Stark shift of phenylsilane at 100 kV/cm

Treat phenylsilane (SMILES [SiH3]c1ccccc1) as a rigid rotor with principal axes a, b and c, ignoring nuclear spin. Its calculated dipole (B3LYP/def2-SVPD) is 0.9 D along the a axis. With no angular momentum about the field, a state is a function of the field's direction n = (x, y, z) in the frame (a, b, c). In GHz, with its rounded rotational constants, a coupling of 0.5034 per D·kV/cm and L = −i n×∇ on the unit sphere,

H = 5.33 L_x² + 1.48 L_y² + 1.17 L_z² − 45.3x.

Bound its lowest eigenvalue E, and how well 100 kV/cm orients the dipole. All claims are about this model, not about experiment.

Bounds, including derived ones and any figure marked "at least", are rounded outwards (lower ones down, upper ones up). Gaps and percentages come from the printed bounds.

The field term alone gives E ≥ −45.3. To use the kinetic energy, take Barta's bound E ≥ min Hψ/ψ with ψ = exp(k·n). The linear part of this local energy is (2.65k_x − 45.3)x, when k_y = k_z = 0, and the rest is −5.33(n×k)_x² − 1.48(n×k)_y² − 1.17(n×k)_z². Cancelling the linear part, with k ≈ (17.1, 0, 0), proves E ≥ −433, worse than before. The better choice k = (3.7, 0, 0) has

Hψ/ψ ≈ −35.495x − 16.0173y² − 20.2612z².

Add 20.262(x² + y² + z² − 1), which is zero, and complete the squares:

20.26(x − 0.8759)² + 4.245y² + 0.0008z² − 35.807.

Done in exact fractions, this gives E ≥ −35.808.

From above, k = (4.1, 0, 0) has |⟨n⟩| = coth 2|k| − 1/(2|k|) = 0.8780489, with |k| = 4.100000, and energy (0.8780489/4.100000)(1.325·4.1² − 45.3·4.1). Hence E ≤ −35.005.

For a convergent ladder, keep the spherical harmonics up to J, and within the rest replace the field term by its minimum, −45.3. That lowers H and leaves only shell J + 1 coupled; higher shells lie above 1.17(J + 2)(J + 3) − 45.3. At J = 0 the coupled levels solve E = −45.3²/[3(−42.65 − E)], the rest of shell 1 lies at −38.80 and −38.49, and the bound is the least of all these.

J | lower | Ritz (upper) | gap/|E| | time
0 | −56 | 0 | 160% | 6 ms
1 | −51 | −24 | 77% | 6 ms
2 | −45 | −32 | 37% | 6 ms
3 | −37.7 | −34.4 | 9.4% | 6 ms
4 | −35.21 | −34.93 | 0.80% | 7 ms
5 | −35.034 | −35.015 | 0.054% | 9 ms
6 | −35.02425 | −35.02333 | 0.0026% | 10 ms
7 | −35.023871 | −35.023838 | 9.4×10⁻⁵% | 10 ms
8 | −35.023860 | −35.023858 | 5.7×10⁻⁶% | 20 ms

So the exponentials miss E by 2.2% from below and 0.054% from above, and the ladder passes them at J = 4 and J = 5. Second-order perturbation theory, −(45.3²/2.65)/3 = −258, is too low by at least 220. Harmonic libration about the field, with quanta 10.30 and 11.58, gives half their sum less 45.3, or −34.36, too high by at least 0.66.

E is concave in the field, and its slope against the relative field is −45.3⟨cos⟩, for the angle between dipole and field. At 99 and 101 kV/cm it is at least −34.62578 and −35.42222, against at most −35.02385 midway. So (−34.62578 + 35.02385)/0.01 ≤ 45.3⟨cos⟩ ≤ (−35.02385 + 35.42222)/0.01, and for phenylsilane ⟨cos⟩ lies in [0.87874, 0.87941]. The next eigenvalue of this H, 2.65 above E without a field, lies in [−20.64754, −20.64752] by the last row's matrices, which is 14.3763 to 14.3764 above it.

Gaps and ratios use the printed bounds unless stated. Intermediate decimals and uncertified values are each rounded from full precision. The comparisons with E use the table's best bounds, which are tighter than the worked exponentials'.